Closed-walk bounds for the Γ-matrix Kitaev model on a bond-depleted simple cubic lattice, K = (1, 3, 3)

Spins 3/2, each with five anticommuting Hermitian matrices Γ that square to 1, sit on an infinite simple cubic lattice with 1/3 of its bonds removed. Its 3D cell has four sites (A1, A2, B1, B2), and A2(0,−1,0) is A2 shifted by (0,−1,0) cells. Each cell's eight bonds form three symmetry classes:
class 1, K₁ = 1: A1–A2(0,−1,0), A1–A2(0,0,1) (making chains)
class 2, K₂ = 3: A1–B1, A2–B2 (making dimers)
class 3, K₃ = 3: A1–B2, A1–B2(1,−1,0), A2–B1, A2–B1(−1,1,0) (making chains)
A site uses a different Γ for each of its bonds in H = Σ K ΓᵢΓⱼ. Bound the ground-state energy per site, e, without assuming a flux sector.

Bounds are rounded outwards (lower ones down, upper ones up). Gaps come from the printed bounds.

Kitaev's mapping turns H into free Majorana fermions with conserved bond signs uᵢⱼ = −uⱼᵢ = ±1. For the best signs, e = −⟨|ε|⟩/2, averaged over the eigenvalues ε of Mᵢⱼ = iKuᵢⱼ. Row sums show |ε| ≤ 11. The moments μₙ = ⟨εⁿ⟩ count closed walks, and odd loops cancel against their reverses. Let w₁, w₂, w₃ be the mean product of iu around these loops, from −1 (π flux) to 1:
w₁: A1–B1–A2–B2, two squares a cell
w₂: A1–B2–A2–B1–A2(1,−1,0)–B2(1,−1,0), two hexagons a cell
w₃: A1–A2(0,−1,0)–B1(0,−1,0)–A2(1,−2,0)–A1(1,−1,0)–B2(1,−1,0), two hexagons a cell
With ΣK² = 29 at A1 and 27 at B1,
  μ₂ = 28
  μ₄ = 1326 + 324w₁
  μ₆ = 73396 + 36936w₁ + 4374w₂ + 486w₃
  μ₈ = 4420178 + 3299616w₁ + 717336w₂ + 85536w₃ + 90720v
where −1 ≤ v ≤ 1 averages the 24 further loops a cell that 8 steps can trace.

Cauchy–Schwarz gives e ≥ −√μ₂/2 ≥ −2.6458. An even polynomial that touches t = |ε| from above at 4 and 7 uses more:
  116816 + 13605t² − 158t⁴ + t⁶ − 74536t = (t − 4)²(t − 7)²(149 + 22t + t²) ≥ 0.
Averaging gives 74536⟨|ε|⟩ ≤ 361644 − 14256w₁ + 4374w₂ + 486w₃, which is at most 380760, at w₁ = −1, w₂ = 1 and w₃ = 1. So e ≥ −47595/18634 > −2.5543.

For a trial sector, take u = 1 along each bond as listed, but −1 on A1–B1, repeated in every cell. Then w₁ = −1, w₂ = 1 and w₃ = 1, and this sector has μ₄ = 1002 and μ₆ = 41320. Hölder's inequality gives e ≤ −√(μ₂³/μ₄)/2 ≤ −2.3403, and polynomials under |ε| of degree 8, 12 and 32 give −2.4985, −2.5313 and −2.5428. An uncertified band sum is −2.5429.

Any even polynomial above |ε| on [0, 11] bounds e from below once every loop is given its worst flux. A linear program picks one of each degree, and Sturm's theorem checks it. The last two columns describe the uncertified optimum, and like the gap they use the loop relations.
degree | loop types | e ≥ | with loop relations | relative gap to −2.5428 | touches at t | w₁, w₂, w₃
2 | 0 | −2.6458 | −2.6458 | 4.1% | 5.3 | –
4 | 1 | −2.6056 | −2.6056 | 2.5% | 5.1, 11.0 | −1
6 | 3 | −2.5537 | −2.5537 | 0.43% | 3.9, 6.7 | −1, 1, 1
8 | 9 | −2.5525 | −2.5508 | 0.31% | 3.8, 6.6, 11.0 | −1, 1, 1
10 | 29 | −2.5515 | −2.5448 | 0.079% | 3.2, 5.5, 7.3 | −1, 1, 1
12 | 129 | −2.5515 | −2.5444 | 0.063% | 3.2, 5.4, 7.2, 11.0 | −1, 1, 1
The 4178 loop relations at degree 12 are among the linear inequalities that follow when two loops' signs fix that of a third.

The best lower bound is the table's entry for degree 12 with loop relations, from a separate polynomial that isn't printed. So −2.5444 ≤ e ≤ −2.5428. At degree 12 with the loop relations, w₁ ≥ −0.98 would force e ≥ −2.5418, so over 99% of those squares have π flux; and w₂ ≤ 0.98 would force e ≥ −2.5425, so over 99% of those hexagons have zero flux; and w₃ ≤ −0.24 would force e ≥ −2.5427, so over 38% of those hexagons have zero flux. The 0.0016 between the bounds is too wide for this energy argument to fix the sign of w₃.